The mixture A₄B₂C₂ in a one-dimensional trap, with Gaussian forces

Four bosons A of mass 1, two bosons B of mass 4 and two bosons C of mass 2 move in ℝ, each with p²/2m + ½mx² (ħ = ω = 1). A pair at distance r has V = 0.5 exp(−r²) for AA, V = −0.5 exp(−r²) for AB, V = 2 exp(−r²) for AC, V = 0.5 exp(−r²) for BB, V = −exp(−r²) for BC and V = 0 for CC. E is the ground-state energy.

Bounds, including those on the pairs' levels, are rounded outwards (lower ones down, upper ones up). The gap and its percentage come from the printed numbers.

The total mass is 4 + 8 + 4 = 16. Post's identity makes H − 1/2 a sum of pair terms ½wp² + ½kr² + V, with k = mm′/16 and w = (m + m′)²/(16mm′). Bazley's projection certifies their levels.
pair | number | k | w | √(wk) | first order | level ≥
AA | 6 | 1/16 | 1/4 | 0.1250 | 0.0625 + 0.2887 | 0.2401
AB | 8 | 1/4 | 25/64 | 0.3125 | 0.1563 − 0.3333 | −0.2021
AC | 8 | 1/8 | 9/32 | 0.1875 | 0.0938 + 1.2649 | 0.5082
BB | 1 | 1 | 1/4 | 0.5000 | 0.2500 + 0.4082 | 0.6466
BC | 4 | 1/2 | 9/32 | 0.3750 | 0.1875 − 0.7559 | −0.6203
CC | 1 | 1/4 | 1/4 | 0.2500 | 0.1250 + 0 | 0.1250
So E ≥ 0.5 + 6 × 0.2401 − 8 × 0.2021 + 8 × 0.5082 + 0.6466 − 4 × 0.6203 + 0.1250 = 2.6798.

The internal kinetic energy of A₄, B₂ and C₂ can be reshared, since any normalized mix of pᵢ − P/N, pⱼ − P′/N′ and two species' relative momentum is conjugate to r, with P and P′ their total momenta. A share s from N bosons of total mass M gives like pairs w = 4s/M, and n unlike pairs √w = Σ√(s(N − 1)²/Mn) + √((M + M′)²/16MM′n). A gives 0.19 (was 1/4) to AA, 0.43 (was 1/2) to AB and 0.38 (was 1/4) to AC; B gives 0.4 (was 1/4) to AB, 0.11 (was 1/2) to BB and 0.49 (was 1/4) to BC; C gives 0.39 (was 1/4) to AC, 0.53 (was 1/2) to BC and 0.08 (was 1/4) to CC (1.0 s to optimize).
pair | w, rounded down | √(wk) | first order | level ≥
AA | 0.19 × 1 ≥ 0.19000 | 0.1090 | 0.0545 + 0.3019 | 0.2286
AB | [√(0.43 × 9/32) + √(0.4 × 1/64) + √(9/256)]² ≥ 0.37738 | 0.3072 | 0.1536 − 0.3349 | −0.2065
AC | [√(0.38 × 9/32) + √(0.39 × 1/32) + √(1/32)]² ≥ 0.37710 | 0.2171 | 0.1086 + 1.2089 | 0.5414
BB | 0.11 × 1/2 ≥ 0.055000 | 0.2345 | 0.1173 + 0.4500 | 0.5562
BC | [√(0.49 × 1/32) + √(0.53 × 1/16) + √(9/128)]² ≥ 0.32593 | 0.40369 | 0.2018 − 0.7438 | −0.5942
CC | 0.08 × 1 ≥ 0.080000 | 0.1414 | 0.0707 + 0 | 0.0707
Now E ≥ 0.5 + 6 × 0.2286 − 8 × 0.2065 + 8 × 0.5414 + 0.5562 − 4 × 0.5942 + 0.0707 = 2.8009.

From above take exp(−½Σar²), with a = 0.036 for AA, 0.28 for AB, −0.11 for AC, 0.81 for BB, 0.86 for BC and 0.4 for CC. A pair has ⟨r²⟩ = (1/2)R and ⟨exp(−r²)⟩ = (1 + R)^(−1/2), where R is its resistance in a network of conductances a. Modes within A have stiffness 4 × 0.036 + 2 × 0.28 − 2 × 0.11 = 0.484, within B have stiffness 4 × 0.28 + 2 × 0.81 + 2 × 0.86 = 4.46 and within C have stiffness −4 × 0.11 + 2 × 0.86 + 2 × 0.4 = 2.08. Energies are rounded up.
pair | R | (1/4)a(1/m + 1/m′) | (1/4)kR | ⟨V⟩ | all such pairs
AA | 2/0.484 ≈ 4.132 | 0.0180 | 0.0646 | 0.2208 | 1.8204
AB | (3/4)/0.484 + (1/2)/4.46 + 1/1.058 ≈ 2.607 | 0.0875 | 0.1630 | −0.2632 | −0.1016
AC | (3/4)/0.484 + (1/2)/2.08 + 1/0.47662 ≈ 3.8881 | −0.0412 | 0.1216 | 0.9047 | 7.8808
BB | 2/4.46 ≈ 0.44843 | 0.1013 | 0.1122 | 0.4155 | 0.6290
BC | (1/2)/4.46 + (1/2)/2.08 + 1/1.9906 ≈ 0.8549 | 0.1613 | 0.1069 | −0.7342 | −1.8640
CC | 2/2.08 ≈ 0.9615 | 0.1000 | 0.0601 | 0 | 0.1601
With the centre of mass, E ≤ 9.0247.

So 2.8009 ≤ E ≤ 9.0247. The gap 6.2238 is 44% of the trial state's Σ|⟨V⟩| = 14.0, and resharing gained little. Gaussians of the unrounded widths overshoot the reshared levels by totals of 0.4098 for AA, 1.1399 for AB, 4.0732 for AC, 0.0021 for BB, 0.2489 for BC and 0.0102 for CC, leaving 0.3397 for the trial state's extra kinetic energy and rounding. Whether E is above the free 4 stays open.

Changing only AB gives:
V for AB | A's share to AB | Post | reshared | upper
0.5 exp(−r²) | 0.12 | 7.895 | 8.226 | 12.817
−0.25 exp(−r²) | 0.34 | 4.157 | 4.299 | 10.038
−exp(−r²) | 0.553 | −0.449 | −0.303 | 6.783